An organic radical with 11 nuclei, in a field

An electron spin 1/2 has H = 600 Sᶻ + Σ A S·I (model values, MHz) with 2 × ²H (I = 1, A = 30), 1 × ¹H (I = 1/2, A = 3), 4 × ¹⁴N (I = 1, A = 1), 1 × ¹⁹F (I = 1/2, A = −40) and 3 × ¹⁹F (I = 1/2, A = −50). Bound the lowest energy E at M = Sᶻ + Σ Iᶻ = −5, 0 and 6.

Bounds are rounded outwards (lower ones down, upper ones up), and the pieces' minima and the coefficients in Hψ/ψ are rounded down. Gains and percentages come from the printed bounds.

A star of bonds has no sign problem, so by Perron–Frobenius each group's total spin K is maximal in the lowest state, K = (2, 1/2, 4, 1/2, 3/2). Give each a piece A S·K + βSᶻ − μm, with m = Sᶻ + Kᶻ. These sum to H − μM if Σβ = 600 + 4μ, and then E ≥ μM + the sum of their minima. Their lower Breit–Rabi levels are −A/4 − μm − ½√(A²(K+½)² + 2Aβm + β²), or AK/2 ± β/2 − μm in the stretched states m = ±(K+½). With μ = 0, β = (545, 30, 25, 0, 0) gives E ≥ −304.022 − 15.825 − 14.571 − 10.000 − 37.500 = −381.918 at every M.

Barta's bound is E ≥ min Hψ/ψ for any ψ > 0, with the off-diagonal elements made negative. View a group as 2K qubits with n up, and take ψ = Π zⁿ. To the diagonal energy, flip-flops add −Σ|A|z(2K − n)/2 with the electron up, and −Σ|A|n/(2z) with it down.

M = −5. The basis state Sᶻ = −1/2, Kᶻ = (2, −1/2, −4, −1/2, −3/2) gives E ≤ −(600 + 30×2 − 3×1/2 − 1×4 + 40×1/2 + 50×3/2)/2 = −374.75. With μ = −14 the minima are:
  A = 30, β = 629.33, at m = 3/2: −7.5 + 21 − ½√(75² + 56639.7 + 629.33²) ≥ −324.998
  A = 3, β = −12.32, at m = −1 (stretched): 0.75 + 6.16 − 14 ≥ −7.090
  A = 1, β = −9.85, at m = −9/2 (stretched): 2 + 4.925 − 63 ≥ −56.075
  A = −40, β = −22.24, at m = 0: 10 − ½√(40² + 22.24²) ≥ −12.884
  A = −50, β = −40.92, at m = −2 (stretched): −37.5 + 20.46 − 28 ≥ −45.040
So E ≥ −324.998 − 7.090 − 56.075 − 12.884 − 45.040 + 70 = −376.087. With z = (10.15, 0.1001, 0.03129, 0.5483, 0.6386), Hψ/ψ is at least:
  electron up, Σn = 3: −353.387 + 167.25n₁ + 1.65n₂ + 0.515n₃ − 9.034n₄ − 9.035n₅, least at (0, 0, 0, 0, 3): −380.492
  electron down, Σn = 4: −314.75 − 16.478n₁ − 16.486n₂ − 16.48n₃ − 16.477n₄ − 14.149n₅, least at (0, 1, 3, 0, 0): −380.676
So E ≥ −380.676 by Barta. Diagonalizing 65 states certifies [−376.08121, −376.08120], with ⟨Kᶻ⟩ ≈ (1.99, −0.50, −4.00, −0.50, −1.50).

M = 0. The basis state Sᶻ = −1/2, Kᶻ = (2, 1/2, 0, −1/2, −3/2) gives E ≤ −(600 + 30×2 + 3×1/2 + 40×1/2 + 50×3/2)/2 = −378.25. With μ = −0.51 the minima are:
  A = 30, β = 529, at m = 3/2: −7.5 + 0.765 − ½√(75² + 47610 + 529²) ≥ −295.299
  A = 3, β = 29, at m = 0: −0.75 − ½√(3² + 29²) ≥ −15.328
  A = 1, β = 42.96, at m = −3/2: −0.25 − 0.765 − ½√(4.5² − 128.88 + 42.96²) ≥ −21.854
  A = −40, β = −1, at m = −1 (stretched): −10 + 0.5 − 0.51 ≥ −10.010
  A = −50, β = −2, at m = −2 (stretched): −37.5 + 1 − 1.02 ≥ −37.520
So E ≥ −295.299 − 15.328 − 21.854 − 10.010 − 37.520 = −380.011. With z = (9.55, 9.55, 9.55, 1, 1), Hψ/ψ is at least:
  electron up, Σn = 8: −405.775 + 158.25n₁ + 15.825n₂ + 5.275n₃, least at (0, 0, 4, 1, 3): −384.675
  electron down, Σn = 9: −314.75 − 16.571n₁ − 1.658n₂ − 0.553n₃, least at (4, 1, 4, 0, 0): −384.904
So E ≥ −384.904 by Barta. Diagonalizing 158 states certifies [−379.57867, −379.57866], with ⟨Kᶻ⟩ ≈ (2.00, 0.50, 0.00, −0.50, −1.50).

M = 6. The basis state Sᶻ = −1/2, Kᶻ = (2, 1/2, 4, 1/2, −1/2) gives E ≤ −(600 + 30×2 + 3×1/2 + 1×4 − 40×1/2 + 50×1/2)/2 = −335.25. With μ = 22 the minima are:
  A = 30, β = 193.8, at m = 3/2: −7.5 − 33 − ½√(75² + 17442 + 193.8²) ≥ −163.612
  A = 3, β = 20.4, at m = 0: −0.75 − ½√(3² + 20.4²) ≥ −11.060
  A = 1, β = 17.9, at m = 9/2 (stretched): 2 + 8.95 − 99 ≥ −88.050
  A = −40, β = 160.1, at m = 0: 10 − ½√(40² + 160.1²) ≥ −72.511
  A = −50, β = 295.8, at m = −1: 12.5 + 22 − ½√(100² + 29580 + 295.8²) ≥ −143.740
So E ≥ −163.612 − 11.060 − 88.050 − 72.511 − 143.740 + 132 = −346.973. With z = (12.99, 138.9, 418.7, 11.49, 9.394), Hψ/ψ is at least:
  electron up, Σn = 14: −3282.15 + 209.85n₁ + 209.85n₂ + 209.85n₃ + 209.8n₄ + 209.85n₅, least at (4, 1, 8, 1, 0): −344.3
  electron down, Σn = 15: −314.75 − 16.155n₁ − 1.511n₂ − 0.502n₃ + 18.259n₄ + 22.338n₅, least at (4, 1, 8, 1, 1): −344.3
So E ≥ −344.3 by Barta. Diagonalizing 38 states certifies [−340.4422, −340.4421], with ⟨Kᶻ⟩ ≈ (1.99, 0.50, 4.00, 0.42, −0.42).

Each bound's distance from the upper end of E's enclosure, relative to that end's gain below the basis state. The last two bounds optimize a log ψ that is quadratic in the n's:
M | gain | pieces | Barta | quadratic, lower | quadratic, upper
−5 | 1.3312 | 0.44% | 345% | −376.08121 (<0.01%) | −376.08120 (<0.01%)
0 | 1.32866 | 33% | 401% | −379.70 (9.1%) | −379.57862 (<0.01%)
6 | 5.1921 | 126% | 74% | −340.71 (5.2%) | −340.4397 (0.046%)